An electron in a plane with charges 1 and −2 at a separation of 1.5: finding a lower bound with a short, complete proof

An electron moves in the xz plane around two fixed point charges on the z axis: A, of charge 1, at z = −0.75, and B, of charge −2, at z = 0.75. Its distances are a from A and b from B. E is the ground-state energy. In atomic units, without the constant Coulomb energy between A and B,
  H = −∇²/2 + V, with V = 2/b − 1/a.
A large variational calculation gives E ≈ −0.67576 (computed), and the continuum starts at 0. The task is to prove a lower bound without a basis set.

Use the elliptic coordinates λ = 2(a + b)/3 and μ = 2(a − b)/3, and let p = λ² − μ², so that λ ≥ 1, −1 ≤ μ ≤ 1 and V = 4λ/(3p) + 4μ/p. The lowest state is unique and has no nodes, so it is a function of λ and μ. With Δ = ∇²,
  |∇λ|² = 16(λ² − 1)/(9p), |∇μ|² = 16(1 − μ²)/(9p), ∇λ·∇μ = 0, Δλ = 16λ/(9p), Δμ = −16μ/(9p).

The local energy of φ = exp(−S) is
  W = Hφ/φ = V + ΔS/2 − |∇S|²/2.
For any state ψ of this form, integration by parts gives ⟨ψ|H − W|ψ⟩ = ∫|∇ψ − ψ∇φ/φ|²/2 ≥ 0, so E ≥ inf W (Barta's inequality). Here S must be finite inside the region. It may have cusps, but no kink across a line, which would add a delta function to W. To be checked by hand, the proof must be short, so allow at most 15 terms in the numerator of W minus a constant, as one fraction in λ and μ. Limits are for ε → 0⁺. Proved bounds are rounded outwards.

A beam search adds simple terms to S one at a time, within that limit, with constants sized from the variational calculation. At each step it keeps up to three forms of S, judged by their gap to the computed E and the length of the numerator, and in all it tries about 40. The steps below retrace the winning form, and show in hindsight that all but the last fall short of the final bound. Each new term is compared with others that are picked afterwards, from those that do clearly worse, or from the best few of those that are too long for the search.

Start with S = αλ + βμ, for which
  W = −8α²(λ² − 1)/(9p) − 8β²(1 − μ²)/(9p) + 4(2α + 3)λ/(9p) + 4(9 − 2β)μ/(9p).
A search over simple configurations finds a few that bound inf W from above.
  At λ = 1, μ = ε − 1 (at A), εW tends to C₁ = 4α/9 + 4β/9 − 4/3, which must not be negative.
  At λ = 1, μ = −0.5 (between A and B, 0.38 from A), W is W₁ = −8β²/9 + 32α/27 + 16β/27 − 8/9.
  At λ = 1/ε + 1, μ = 1 (far away, on the axis, on the side of B), W tends to W₂ = −8α²/9.
So inf W ≤ W₁/3 + 2W₂/3 + 2C₁ = −16α²/27 − 8β²/27 + 104α/81 + 88β/81 − 80/27 = −103/81 − (12α − 13)²/243 − 2(6β − 11)²/243. Whatever the coefficients, that is at most −1.27.

Some candidates for a term γf, with all the coefficients optimized (computed):
  f | terms in the numerator | best γ | inf W
  ln(1 + λ − μ) | 15 | 1.5 | −0.90
  ln(2 + λ) | 11 | 1.7 | −0.79
  μ/(3 + λ) | 17 | 7.0 | −0.93
  λμ | 7 | no gain (meaning under about 1% of what is left to gain)
  λ/(3 + λ) | 17 | 2.6 | −0.80
  ln(2 + λ + μ) | 15 | 0.98 | −0.90
The winning form has f = ln(2 + λ), for which Δf = (16λ/(2 + λ) − 16(λ² − 1)/(2 + λ)²)/(9p), so that S = αλ + βμ + γ ln(2 + λ).
The optimum has α ≈ 0.850, β ≈ 1.60 and γ ≈ 1.74. To leave room to round the coefficients, aim for E ≥ −0.8.

Round the coefficients to fractions one at a time, optimizing the rest again. Repeat with larger denominators, and keep the shortest proof found. With S = 0.85λ + 1.6μ + 1.75 ln(2 + λ),
  p(V + 0.8) = 4λ/3 + 4λ²/5 + 4μ − 4μ²/5
  pΔS/2 = 34λ/45 + 14λ/(9(2 + λ)) − 14(λ² − 1)/(9(2 + λ)²) − 64μ/45
  p|∇S|²/2 = 8(0.85 + 1.75/(2 + λ))²(λ² − 1)/9 + 512(1 − μ²)/225
The variables separate, as p(W + 0.8) = F + G with
  F = 94λ/45 + 4λ²/5 + 14λ/(9(2 + λ)) − 14(λ² − 1)/(9(2 + λ)²) − 8(0.85 + 1.75/(2 + λ))²(λ² − 1)/9
  G = −512/225 + 116μ/45 + 332μ²/225
Numerically, F is lowest near λ = 1.00, at 3.4074, and G near μ = −0.87, at −3.4014. As p > 0, it is enough to prove F ≥ 3.404 and G ≥ −3.404.
Clearing the denominators of F,
  N = 2250(2 + λ)²(F − 3.404) = −3331 + 6894λ − 4019λ² + 170λ³ + 355λ⁴
Put λ = 1 + w, with w ≥ 0. Then
  N = 69 + 786w − 1379w² + 1590w³ + 355w⁴
Rounding each coefficient down gives N ≥ Q, where
  Q = 69 + 780w − 1400w² + 1500w³ + 350w⁴
    Its terms come closest to cancelling near w = 0.7, so try simple squares, including some that are small there, and choose among them by linear programming:
    = 140w(2 − 3w)² + 69 + 220w + 280w² + 240w³ + 350w⁴
Clearing the denominators of G,
  M = 2250(3.404 + G) = 2539 + 5800μ + 3320μ²
Put μ = 2v − 1, with 0 ≤ v ≤ 1. Then
  M = 59 − 1680v + 13280v²
Rounding each coefficient down gives M ≥ R, where
  R = 59 − 1700v + 13000v²
    Its terms come closest to cancelling near v = 0.067, so try simple squares, including some that are small there, and choose among them by linear programming:
    = 57(1 − 15v)² + 2 + 10v + 175v²
In the final forms, every term is a product of squares and of factors that are nonnegative in the allowed ranges, so W ≥ −0.8 everywhere, and E ≥ −0.8.